H in a magnetic field of 5 and in a cavity of radius 1.5, m = −1, odd in z: a moment bootstrap for the energy, and which identities to add

An electron moves at distance r from a charge 1 fixed at the origin, and at distance ρ from the z axis. A magnetic field of strength 5 is parallel to z. In the symmetric gauge, and with spin left out, it adds 5²/8 times the squared distance from the axis, and 5/2 times the angular momentum about it. A hard wall confines it to r ≤ 1.5. E is the lowest level with angular momentum −1 about the z axis that is odd in z. In atomic units
  H = −∇²/2 + V, with V = −1/r − 5/2 + 25ρ²/8.
A large variational calculation gives E ≈ 5.39880 (computed). The task is to prove a lower bound without a basis set.

The configurations are 0 ≤ ρ ≤ r ≤ 1.5. The lowest state is unique and has no nodes beyond those that its symmetry forces, so it is χ times a function of r and ρ, where χ = (x − iy)z. As ∇²χ = 0, ∇²(χf) = χΔf, where Δf = ∇²f + 2∇χ·∇f/χ. Then
  |∇r|² = 1, |∇ρ|² = 1, ∇r·∇ρ = ρ/r, Δr = 6/r, Δρ = 3/ρ.

Let ψ be the lowest state, ⟨X⟩ the mean of X with weight |ψ|², and g = ∇ ln(ψ/χ). For any function f, ⟨f(H − E)⟩ = 0, which after integrating by parts reads
  ⟨f|g|²/2 + f(V − E) − Δf/4⟩ = 0.
For any vector field Y, integrating by parts gives
  ⟨Y·g + div Y/2⟩ = 0,
where div includes the weight |χ|², so that div(h∇v) = ∇h·∇v + hΔv. Here Y and ∇f must stay bounded near the charges, have no jumps, and grow at most like a power, so that no boundary term is left. The bootstrap keeps a few of these identities, forgets that they come from a wave function, and allows any probability distribution of the configuration and of g that satisfies them. The bound is the lowest energy of any allowed distribution. An identity that this distribution already satisfies can't improve it alone. One that it violates may not either, if other distributions tie with it. To prove a bound, add the identities with multipliers, so that f and Y become sums. Completing the square in g gives
  ⟨f(V − E) − Δf/4 + div Y/2 − |Y|²/(2f)⟩ ≤ 0, provided that f ≥ 0.
So if the function in these brackets is nowhere negative with E₀ in place of E, then (E − E₀)⟨f⟩ ≥ 0, and E ≥ E₀. “Proved” means that this was verified rigorously for all configurations by Bernstein subdivision. Proved bounds are rounded down, and the gaps and their percentages come from the bounds and E as printed. Limits are for ε → 0⁺, and a vanishing probability can still add to a mean that is large there. The distributions are rounded, so they meet even the kept identities only to within about 3% of their terms.

Each round scans a list of 16 simple identities for single additions, taking each f with its matching Y. It also looks for groups, by adding all the identities up to some degree and, if they gain, dropping the least useful in turn. It sets aside additions that gain too little, are numerically doubtful, or would bring more than 6 new identities or 17 in all. Of the rest it keeps the one with the largest estimate of ln(old gap/new gap)/(n + 1), even if another has a better bound. Here n is the number of identities added, and the gap is to the computed E. Any other additions shown are picked afterwards, and only if their bounds are worse and don't nearly tie. The tests on the distributions also come afterwards, and play no part in the choice.

Start with (1) and (2):
  (1) f = 1: ⟨|g|²⟩/2 − ⟨1/r⟩ − 5/2 + 25⟨ρ²⟩/8 − E = 0.
  (2) Y = ∇r: ⟨∇r·g⟩ + 3⟨1/r⟩ = 0.
With f = 1 and Y = 2∇r, E ≥ −1.2 is proved, which leaves a gap of 6.6 to the computed E.
The allowed distribution with the lowest energy is about this one (computed), which no wave function has:
  probability 1 at r = 1.5, ρ = 0 (at the wall, along the axis), with g = −2∇r

Round 1. Some of the candidate identities, tested on this distribution with E = −1.2:
  (3) Y = rρ∇ρ: ⟨rρ∇ρ·g⟩ + 2⟨r⟩ + ⟨ρ²/r⟩/2 = 0.
    Here the left side is 0 + 3.00 + 0 ≈ 3.00.
  (4) f = ρ²: ⟨ρ²|g|²⟩/2 − 2 − ⟨ρ²/r⟩ − 5⟨ρ²⟩/2 + 25⟨ρ⁴⟩/8 − E⟨ρ²⟩ = 0.
    Here the left side is 0 − 2.00 + 0 + 0 + 0 + 0 ≈ −2.00.
  (5) Y = ρ²∇r: ⟨ρ²∇r·g⟩ + 4⟨ρ²/r⟩ = 0.
    Here the left side is 0 + 0 ≈ 0.00.
  (6) f = r: ⟨r|g|²⟩/2 − 3⟨1/r⟩/2 − 1 − 5⟨r⟩/2 + 25⟨rρ²⟩/8 − E⟨r⟩ = 0.
    Here the left side is 3.00 − 1.00 − 1.00 − 3.75 + 0 + 1.80 ≈ −0.95.
  (7) Y = r∇r: ⟨r∇r·g⟩ + 7/2 = 0.
    Here the left side is −3.00 + 3.50 ≈ 0.50.
Adding identities to those kept so far would give (computed):
  (3): E ≥ 2.3
  (4) and (5): E ≥ −0.3
  (6) and (7): E ≥ 1.6
Keep (3). With f = 1 and Y = 1.6∇r + 1.2rρ∇ρ, E ≥ 2.2 is proved, which leaves a gap of 3.2.
The allowed distribution with the lowest energy is about this one (computed), which no wave function has:
  probability 0.71 at r = 1.2, ρ = 0 (along the axis), with g = −1.6∇r
  probability 0.29 at r = 1.5, ρ = 1.5 (at the wall, perpendicular to the axis), with g = −1.6∇r − 2.7∇ρ

Round 2. Some of the candidate identities, tested on this distribution with E = 2.2:
  (6) as above.
    Here the left side is 5.11 − 1.18 − 1.00 − 3.22 + 3.06 − 2.83 ≈ −0.06.
  (7) as above.
    Here the left side is −3.23 + 3.50 ≈ 0.27.
  (4) as above.
    Here the left side is 6.03 − 2.00 − 0.44 − 1.63 + 4.59 − 1.44 ≈ 5.11.
  (5) as above.
    Here the left side is −2.81 + 1.74 ≈ −1.07.
  (8) Y = ρ∇ρ: ⟨ρ∇ρ·g⟩ + 2 = 0.
    Here the left side is −1.87 + 2.00 ≈ 0.13.
Adding identities to those kept so far would give (computed):
  (6) and (7): E ≥ 2.6
  (4) and (5): E ≥ 2.4
  (7): E ≥ 2.6
  (6) and (8): E ≥ 3.4
Keep (6) and (8). Leaving one of them out would give, for example (computed):
  (8) alone: E ≥ 2.3
  (6) alone: E ≥ 2.4
With f = 1 − 0.6r and Y = 0.37∇r + (1.4ρ − 0.933rρ)∇ρ, E ≥ 3.3 is proved, which leaves a gap of 2.1.

Round 3. Some of the candidate identities:
  (9) f = r²: ⟨r²|g|²⟩/2 − 7/2 − ⟨r⟩ − 5⟨r²⟩/2 + 25⟨r²ρ²⟩/8 − E⟨r²⟩ = 0.
  (10) Y = r²∇r: ⟨r²∇r·g⟩ + 4⟨r⟩ = 0.
  (11) Y = r²ρ∇ρ: ⟨r²ρ∇ρ·g⟩ + 2⟨r²⟩ + ⟨ρ²⟩ = 0.
  (12) f = r³: ⟨r³|g|²⟩/2 − 6⟨r⟩ − ⟨r²⟩ − 5⟨r³⟩/2 + 25⟨r³ρ²⟩/8 − E⟨r³⟩ = 0.
  (13) Y = r³∇r: ⟨r³∇r·g⟩ + 9⟨r²⟩/2 = 0.
Adding identities to those kept so far would give (computed):
  (4) and (5): no gain (meaning under about 1% of what is left to gain)
  (7), (9), (10), (11), (12) and (13): E ≥ 4.39
  (5): no gain
  (7): E ≥ 3.42
Keep (7), (9), (10), (11), (12) and (13). Leaving one of them out would give, for example (computed):
  (7), (9), (10), (11) and (12) alone: E ≥ 4.10
  (7), (9), (10), (11) and (13) alone: E ≥ 3.89
With f = 1 − 2.3r + 2.9r² − 1.2r³ and Y = (1.36 − 4.5r + 7r² − 3r³)∇r + (−0.01ρ + 1.31rρ − 0.9r²ρ)∇ρ, E ≥ 4.36 is proved, which leaves a gap of 1.0.
One more round was tried, but did not end in a better proved bound.

With 11 identities, the gap is 16% of the first one.